Contact forces on a line: energy bounds for AAB, AAC and AABC with masses 6 : 1 : 3

Particles on a continuous line, at zero total momentum, have H = Σpᵢ²/2mᵢ − Σgᵢⱼ δ(xᵢ − xⱼ), with ħ = 1, masses m_A = 6, m_B = 1 and m_C = 3, and couplings g_AA = 0, g_AB = 1, g_AC = 3 and g_BC = 3. Like particles are bosons. Bound the bottom E of the spectrum of AAB, AAC and AABC, and test its stability.

Bounds given as decimals are rounded outwards (lower ones down, upper ones up), and decimal values of ε down. Percentages come from the printed numbers.

Pairs. If the kinetic energy is shared out as Σaᵢⱼpᵢⱼ², with pᵢⱼ conjugate to xᵢ − xⱼ, each attractive pair contributes at least −g²/4a. With μ the reduced mass, the naive a = 1/[2μ(N − 1)], for N particles, drops the pairs' overall motion, and Hall and Post's a = (mᵢ + mⱼ)/(2μΣm) does not. Their optimized version also mixes spectators' momenta into each pᵢⱼ (particles are numbered alphabetically). Percentages are gaps to the best upper bound, relative to its size.
For AAB, the attractive pairs AB get a = 7/24 and E ≥ 2 × (−6/7) = −12/7 (67%), or a = 49/156 and E ≥ 2 × (−39/49) = −78/49 (55%). With p₁₃ = (p₁ − p₃)/2 + (5/76)p₂, the shares can be a = 0.4418, rounded down, and E ≥ −1.132 (10%).
For AAC, the attractive pairs AC get a = 1/8 and E ≥ 2 × (−18) = −36 (85%), or a = 3/20 and E ≥ 2 × (−15) = −30 (54%). With p₁₃ = (p₁ − p₃)/2 − (2/17)p₂, the shares can be a = 0.21804, rounded down, and E ≥ −20.64 (5.9%).
For AABC, the attractive pairs AB, AC and BC get a = (7/36, 1/12, 2/9) and E ≥ 2 × (−9/7) + 2 × (−27) − 81/8 = −3735/56 (137%), or a = (49/192, 9/64, 1/6) and E ≥ 2 × (−48/49) + 2 × (−16) − 27/2 = −4651/98 (68%). With p₁₃ = (p₁ − p₃)/2 + (112/341)p₂ + (237/682)p₄, p₁₄ = (p₁ − p₄)/2 − (11/95)p₂ − (9/190)p₃ and p₃₄ = (p₃ − p₄)/2 − (123/332)(p₁ + p₂), the shares can be a = (0.13292, 0.20939, 0.38991), rounded down, and E ≥ −31.03 (10%).

Orderings. Cut space into the orderings of the particles, and split each contact's g into shares y and y′ for the two orderings that meet there. In one ordering, give the particles numbers u that step up by y from left to right. Completing the squares |∂ᵢΨ + 2mᵢuᵢΨ|², with Σmu shifted to 0, absorbs those shares and leaves the energy ε = −2[Σmu² − (Σmu)²/Σm], so E ≥ min ε. One choice is y = g/2. Another is Barta's, 2mᵢuᵢ = −∂ᵢ ln ψ for ψ = exp(−Σκᵢⱼ|xᵢ − xⱼ|) with κ = μg, and then ε is ψ's local energy. Mirror images are counted together.
For AAB, κ = 0 (AA) and 6/7 (AB).
ordering | ε for y = g/2 | 2mu from ψ | its ε
AAB | −6/13 | −6/7, −6/7, 12/7 | −78/49
ABA | −6 | −6/7, 0, 6/7 | −6/49
Halving is limited by ABA, where u = (0, 1/2, 1) and E ≥ −2[25/4 − (13/2)²/13] = −6 (485%). Barta's choice is limited by AAB, and gives E ≥ −78/49 (55%).
For AAC, κ = 0 (AA) and 6 (AC).
ordering | ε for y = g/2 | 2mu from ψ | its ε
AAC | −54/5 | −6, −6, 12 | −30
ACA | −54 | −6, 0, 6 | −6
Halving is limited by ACA, where u = (0, 3/2, 3) and E ≥ −2[243/4 − (45/2)²/15] = −54 (177%). Barta's choice is limited by AAC, and gives E ≥ −30 (54%).
For AABC, κ = 0 (AA), 6/7 (AB), 6 (AC) and 9/4 (BC).
ordering | ε for y = g/2 | 2mu from ψ | its ε
AABC | −615/32 | −48/7, −48/7, −15/28, 57/4 | −41.83
AACB | −783/32 | −48/7, −48/7, 39/4, 111/28 | −31.54
ABAC | −51/2 | −48/7, −9/4, −36/7, 57/4 | −42.50
ABCA | −2463/32 | −48/7, −9/4, 9/4, 48/7 | −11.22
ACAB | −123/2 | −48/7, −9/4, 36/7, 111/28 | −14.83
BAAC | −12 | −111/28, −36/7, −36/7, 57/4 | −46.11
Halving is limited by ABCA, where u = (0, 1/2, 2, 7/2) and E ≥ −2[343/4 − (55/2)²/16] = −2463/32 (173%). Barta's choice is limited by BAAC, and gives E ≥ −46.11 (64%).

Best shares. Maximizing min ε, with y + y′ ≥ g at each contact, is a convex problem, whose solution is rounded here. The last column compares its multipliers with the orderings' probabilities in the best one-term trial state, each rounded so that they add up to 1. For AAB:
ordering | y | ε | probability
AAB | 0, 0.78 | −1.124 | 0.783 / 0.667
ABA | 0.22, 0.22 | −1.162 | 0.217 / 0.333
So E ≥ −1.162, and with six decimals in y, E ≥ −1.132 (10%, 0.04 s).
For AAC:
ordering | y | ε | probability
AAC | 0, 2.07 | −20.57 | 0.691 / 0.586
ACA | 0.93, 0.93 | −20.76 | 0.309 / 0.414
So E ≥ −20.76, and with six decimals in y, E ≥ −20.63 (5.8%, 0.01 s).
For AABC:
ordering | y | ε | probability
AABC | 0, 0.19, 2.27 | −29.22 | 0.088 / 0.073
AACB | 0, 1.99, 0.73 | −29.12 | 0.241 / 0.238
ABAC | −0.28, 0.81, 2.05 | −29.32 | 0.101 / 0.087
ABCA | −0.4, 1.5, 0.95 | −29.13 | 0.088 / 0.125
ACAB | 0.78, 1.01, 1.4 | −29.37 | 0.232 / 0.282
BAAC | 1.28, 0, 2.22 | −29.23 | 0.250 / 0.195
So E ≥ −29.37, and with six decimals in y, E ≥ −29.24 (3.8%, 0.03 s).

Upper bounds. The state exp(−Σ c × gap between neighbours) is continuous if each rate c depends only on the two groups that the gap separates, and an ordering then has weight Π1/c, as does its mirror image.
For AAB, ψ has c = 6/7 (A|AB) and 12/7 (B|AA), and the weighted mean of its ε gives E ≤ −6/7. Rates (1.5, 1.5) give −1.000, and a sum of six such terms gives −1.026 (0.2 s).
For AAC, ψ has c = 6 (A|AC) and 12 (C|AA), and the weighted mean of its ε gives E ≤ −18. Rates (7.8, 11) give −19.21, and a sum of six such terms gives −19.49 (0.4 s).
For AABC, ψ has c = 48/7 (A|ABC), 111/28 (B|AAC), 57/4 (C|AAB), 96/7 (AA|BC) and 255/28 (AB|AC), and the weighted mean of its unrounded ε gives E ≤ −26.35. Rates (9, 4, 13, 13, 11) give −27.75, and a sum of six such terms gives −28.17 (3.5 s).

Result. The same method bounds the fragments, whose energies are the break-up thresholds. For AAB, −1.132 ≤ E ≤ −1.026. The thresholds obey E(AB) ≥ −3/7 and E(AA) ≥ 0, so AAB is stable by at least 0.59. For AAC, −20.63 ≤ E ≤ −19.49. The thresholds obey E(AC) ≥ −9 and E(AA) ≥ 0, so AAC is stable by at least 10. For AABC, −29.24 ≤ E ≤ −28.17. The thresholds obey E(AAC) ≥ −20.63, E(ABC) ≥ −14.92, E(AC) + E(AB) ≥ −9.43 and E(BC) + E(AA) ≥ −3.38, and the rest are no lower than the last, so AABC is stable by at least 7.5.